Ising model on the NbO net, with J₁, J₂, J₃, J₄ and h

The infinite NbO net consists of the integer points (x, y, z) with one or two odd coordinates, with metric R² = x² + y² + z². Each site has a spin σ = ±1, and H = Σ J σᵢσⱼ − Σ h σᵢ, counting each pair once, with couplings labelled by symmetry class.

class | R² | example | pairs per site
1 | 1 | (1,0,0) to (1,1,0) | 2
2 | 2 | (1,0,0) to (0,1,0) | 4
3 | 3 | (1,1,0) to (0,0,1) | 4
4 | 4 | (0,1,0) to (2,1,0), a site at its midpoint | 2

Bound the ground-state energy per site, E₀, for (J₁, J₂, J₃, J₄, h) = (20, 8, 3, 5, 7), (3, −1, −1, 1, 1) and (4, 3, 1, 1, 11).

With spatial averages M = ⟨σ⟩ and C = ⟨σᵢσⱼ⟩, the energy per site is E = 2J₁C₁ + 4J₂C₂ + 4J₃C₃ + 2J₄C₄ − hM. An inequality that holds in every state of a small cluster can be averaged over all the cluster's symmetry images. That makes it a linear constraint on these moments in any configuration, periodic or not. Below, a, b, c, … are the values on a cluster's sites, in order, and brackets give the classes of their pairs. Each step adds a constraint that the last optimum violates, and minimizes E again. The steps were picked from a wider search, with the final certificate known.

For (20, 8, 3, 5, 7), E = −7M + 40C₁ + 32C₂ + 12C₃ + 10C₄. Term by term, E ≥ −101 at the moments (M, C₁, C₂, C₃, C₄) = (1, −1, −1, −1, −1).
On the pair a (1,1,0), b (0,0,1) [in class 3], L₁ = ⟨(1−a)(1−b)⟩ = 1 − 2M + C₃ ≥ 0. It was −2 at the last optimum; now linear programming gives E ≥ −94 at (0, −1, −1, −1, −1).
On the right triangle a (1,0,0), b (0,1,0), c (1,1,0) [ac, bc in class 1; ab in 2], ⟨(a+b+c)²⟩ = 3 + 4C₁ + 2C₂ ≥ 1, as the sum is odd, so L₂ = 1 + 2C₁ + C₂ ≥ 0. It was −2; now E ≥ −54 at (0, 0, −1, −1, −1).
On the centred square a (1,0,0), b (0,1,0), c (1,1,0), d (2,1,0), e (1,2,0) [ac, bc, cd, ce in 1; ab, ad, be, de in 2; ae, bd in 4], ⟨(a+b+c+d+e)²⟩ = 5 + 8C₁ + 8C₂ + 4C₄ ≥ 1, so L₃ = 1 + 2C₁ + 2C₂ + C₄ ≥ 0. It was −2; now E ≥ −34 at (0, 0, −1, −1, 1).
On a (1,0,0), b (0,1,0), c (1,1,0), d (2,1,0), e (1,0,1) [ac, ae, bc, cd in 1; ab, ad, ce in 2; be, de in 3; bd in 4], ⟨(a+b+c+d+e)²⟩ = 5 + 8C₁ + 6C₂ + 4C₃ + 2C₄ ≥ 1, so L₄ = 2 + 4C₁ + 3C₂ + 2C₃ + C₄ ≥ 0. It was −2; now E ≥ −51/2 at (1/2, 0, −1, 0, 1).
On the octahedron a (1,0,0), b (0,1,0), c (1,1,0), d (0,0,1), e (1,0,1), f (0,1,1) [ac, ae, bc, bf, de, df in 1; ab, ad, bd, ce, cf, ef in 2; af, be, cd in 3], ⟨(a+b+c+d+e+f−1)²⟩ = 7 − 12M + 12C₁ + 12C₂ + 6C₃ ≥ 1, so L₅ = 1 − 2M + 2C₁ + 2C₂ + C₃ ≥ 0. It was −2; now E ≥ −43/2 at (1/2, −1, 1, 0, −1).
On (0,1,0), (1,1,0), (2,1,0) [ab, bc in 1; ac in 4], (a+b+c)² ≥ 1 gives L₆ = 1 + 2C₁ + C₄ ≥ 0. It was −2; now E ≥ −20 at (0, −1/2, 0, 0, 0).
The certificate is E + 20 = (9/4)L₂ + 5L₃ + (17/4)L₄ + (7/2)L₅ + (3/4)L₆, in which no term is negative. From above, a search of periodic cells suggests σ = −1 only at (1,0,0), (0,1,0), (3,1,0), (1,2,0), (0,0,1), (2,0,1), (2,1,1), (1,2,1), (0,3,1), (0,1,2), (1,1,2), (1,0,3), with periods (2,2,2), (2,−2,2), (−2,2,2) (24-site cell). Per cell 36 of 48, 48 of 96, 48 of 96 and 24 of 48 pairs are antiparallel, which matches the optimum, so E₀ = −20.
Relative to the ordering energy (a uniformly random configuration’s energy minus this one’s), 20, the gap went 405%, 370%, 170%, 70%, 28%, 7.5%, 0, and dropping one constraint reopens it to 11% (L₂), 50% (L₃), 43% (L₄), 28% (L₅) or 7.5% (L₆). For general couplings the multipliers are (4J₁ − 8J₃ − 8J₄ − h)/4 on L₂, (4J₂ + 2J₄ − J₁ − 4J₃)/2 on L₃, (8J₃ − h)/4 on L₄, h/2 on L₅ and (2J₁ − 8J₂ + 4J₄ + h)/4 on L₆. Varying h alone, the proof holds for 4 ≤ h ≤ 16.

For (3, −1, −1, 1, 1), E = −M + 6C₁ − 4C₂ − 4C₃ + 2C₄. With L₁ to L₆, E ≥ −13 at (1, −1, 1, 1, 1).
On (1,0,0), (1,1,0) [in class 1], L₇ = ⟨(1−a)(1−b)⟩ = 1 − 2M + C₁ ≥ 0. It was −2; now E ≥ −12 at (0, −1, 1, 1, 1).
On (1,0,0), (1,1,0), (0,0,1) [ab in 1; ac in 2; bc in 3], (a+b−c)² ≥ 1 gives L₈ = 1 + C₁ − C₂ − C₃ ≥ 0. It was −2; now E ≥ −13/2 at (1/2, 0, 1, 0, −1).
On (1,0,0), (0,1,0), (2,1,0) [ab, ac in 2; bc in 4], (b+c−a)² ≥ 1 gives L₉ = 1 − 2C₂ + C₄ ≥ 0. It was −2, but (1/2, 0, 0, 1, −1) still reaches −13/2.
On (0,1,0), (2,1,0), (1,0,1) [ac, bc in 3; ab in 4], (a+b−c)² ≥ 1 gives L₁₀ = 1 − 2C₃ + C₄ ≥ 0. It was −2; now E ≥ −17/3 at (1/3, −1/3, 1/3, 1/3, −1/3).
On the sites of L₄, ⟨(b+c+d−a−e)²⟩ = 5 + 4C₁ − 6C₂ − 4C₃ + 2C₄ ≥ 1, so L₁₁ = 2 + 2C₁ − 3C₂ − 2C₃ + C₄ ≥ 0. It was −2/3; now E ≥ −21/4 at (1/4, −1/2, 0, 1/2, 0).
On a (1,0,−1), b (1,−1,0), c (1,0,0), d (0,1,0), e (1,1,0), f (2,1,0), g (0,0,1), k (1,0,1), add these lines, whose means follow the arrows:
  2(ac + de + gk) + bc + ck + ef − ce → 8C₁
  ab − cd − 2(ae + cf + dg + ek) → −8C₂
  −(bg + fk) − 2(ad + af + dk + eg) → −10C₃
  2ak + df → 3C₄
  ag − bf → 0, in a further class 5, with R² = 5
Over 2⁸ states the least sum is −7, so L₁₂ = 7 + 8C₁ − 8C₂ − 10C₃ + 3C₄ ≥ 0. It was −2; now E ≥ −29/6 at (1/6, −2/3, 1/3, 0, 1/3).
On a (0,0,−1), b (−1,−1,0), c (0,−1,0), d (1,−1,0), e (−1,0,0), f (1,0,0), g (−1,1,0), k (0,1,0), l (1,1,0), m (0,0,1), add:
  4(a + m) − 4(b + c + d + e + f + g + k + l) → −24M
  7(bc + be + cd + df + eg + fl + gk + kl) → 56C₁
  3(ce + cf + ek + fk) − 4(ac + ae + af + ak + cm + em + fm + km) → −20C₂
  −4(ab + ad + ag + al + bm + dm + gm + lm) → −32C₃
  3(bd + bg + dl + gl) → 12C₄
  4am − 2(ck + ef) → 0, in a further class 4′, with R² = 4
Over 2¹⁰ states the least sum is −40, so L₁₃ = 10 − 6M + 14C₁ − 5C₂ − 8C₃ + 3C₄ ≥ 0. It was −1; now E ≥ −14/3 at (0, −2/3, 1/3, 0, 1/3).
The certificate is E + 14/3 = (7/12)L₆ + (1/2)L₈ + (2/3)L₁₁ + (1/12)L₁₂ + (1/6)L₁₃. Take σ = −1 only where 2x + 2y + z ≡ 0, 1 mod 4 (12-site cell). Per cell 20 of 24, 16 of 48, 24 of 48 and 8 of 24 pairs are antiparallel, which matches the optimum, so E₀ = −14/3.
Relative to the ordering energy, 14/3, the gap went 179%, 157%, 39%, 39%, 21%, 13%, 3.6%, 0, and dropping one constraint reopens it to 2.9% (L₆), 5.7% (L₁₁), 3.6% (L₁₂) or 3.6% (L₁₃). Dropping just L₈ costs nothing. The simpler choice of σ = −1 only where 3x + 3y + 2z ≡ 0, 1, 2 mod 6 (9-site cell) has moments (1/9, −7/9, 5/9, −1/3, 5/9), so the certificate's nonzero term is L₁₂ = 4/3, and it lies (1/12)·(4/3) = 1/9 above the lower bound.

For (4, 3, 1, 1, 11), E = −11M + 8C₁ + 12C₂ + 4C₃ + 2C₄. With L₁ to L₁₃, E ≥ −23/2 at (1/2, 1, −1, 0, −1).
On (1,0,0), (0,1,0), (0,0,1) [all pairs in class 2], (a+b+c)² ≥ 1 gives L₁₄ = 1 + 3C₂ ≥ 0. It was −2; now E ≥ −53/6 at (1/2, 1/3, −1/3, 0, −1).
On (0,1,0), (2,1,0) [in class 4], L₁₅ = ⟨(1−a)(1−b)⟩ = 1 − 2M + C₄ ≥ 0. It was −1; now E ≥ −65/9 at (1/9, 2/9, −1/3, −5/9, −7/9).
On the square a (1,0,0), b (0,1,0), c (2,1,0), d (1,2,0) [ab, ac, bd, cd in 2; ad, bc in 4], ⟨(a+b+c+d−1)²⟩ = 5 − 8M + 8C₂ + 4C₄ ≥ 1, so L₁₆ = 1 − 2M + 2C₂ + C₄ ≥ 0. It was −2/3; now E ≥ −6 at (0, 0, −1/3, −1/3, −1/3).
On a (1,0,0), b (0,1,0), c (1,1,0), d (2,1,0), e (1,2,0), f (0,0,1), g (1,0,1), k (2,0,1), l (0,1,1), m (2,1,1), o (0,2,1), p (1,2,1), r (1,0,2), s (0,1,2), t (1,1,2), add:
  −2(d + e + k + o + r + s) − 4(a + b + c + f + g + l) → −36M
  4(ac + ag + bc + bl + fg + fl) + 3(cd + ce + gk + gr + lo + ls) + dm + ep + km + op + rt + st → 48C₁
  4(cg + cl + gl) + 3(ab + ad + af + ak + be + bf + bo + fr + fs) + 2(cm + cp + de + gm + gt + kr + lp + lt + os) + dk + eo + mp + mt + pt + rs → 63C₂
  2(al + am + bg + bp + cf + ft) + ck + co + dg + dp + el + em + gs + kt + lr + mr + ot + ps → 24C₃
  2(ae + ar + bd + bs + fk + fo) → 12C₄
  cr + cs + dl + eg + go + kl − (dt + et + kp + mo + ms + pr) → 0, in class 5
Over 2¹⁵ states the least sum is −29, so L₁₇ = 29 − 36M + 48C₁ + 63C₂ + 24C₃ + 12C₄ ≥ 0. It was −4; now E ≥ −53/9 at (1/9, −1/9, −1/3, 1/9, −1/9).
The certificate is E + 53/9 = (10/3)L₅ + (1/12)L₁₄ + (5/3)L₁₆ + (1/36)L₁₇. Take σ = −1 only at (0,0,−1), (2,0,−1), (3,0,−1), (2,1,−1), (3,2,−1), (0,3,−1), (0,1,0), (1,1,0), (1,2,0), (3,2,0), (1,3,0), (2,3,0), (0,0,1), (2,0,1), (3,0,1), (3,2,1), (1,1,2), (2,1,2), (1,2,2), (3,2,2), (0,3,2), (1,3,2), (0,0,3), (2,0,3), (3,0,3), (0,1,3), (3,2,3), (2,3,3), (1,1,4), (1,2,4), (3,2,4), (1,3,4), with periods (4,0,0), (0,4,0), (0,0,6) (72-site cell). Per cell 76 of 144, 192 of 288, 144 of 288 and 80 of 144 pairs are antiparallel, and the moments are (1/9, −1/18, −1/3, 0, −1/9), so E₀ = −53/9.
Relative to the ordering energy, 53/9, the gap went 95%, 50%, 23%, 1.9%, 0, and dropping one constraint reopens it to 34% (L₅), 2.8% (L₁₄), 19% (L₁₆) or 1.9% (L₁₇). The simpler choice of σ = −1 only at (0,1,−1), (0,1,0), (0,3,0), (0,0,1), (1,0,1), (1,2,1), (1,0,2), (1,2,2), (0,0,3), (0,1,3), with periods (2,2,0), (2,−2,0), (2,0,4) (24-site cell) has moments (1/6, 0, −1/3, 0, 0), so the certificate's nonzero term is L₁₇ = 2, and it lies (1/36)·2 = 1/18 above the lower bound.

The searches whose results were kept took 2 s.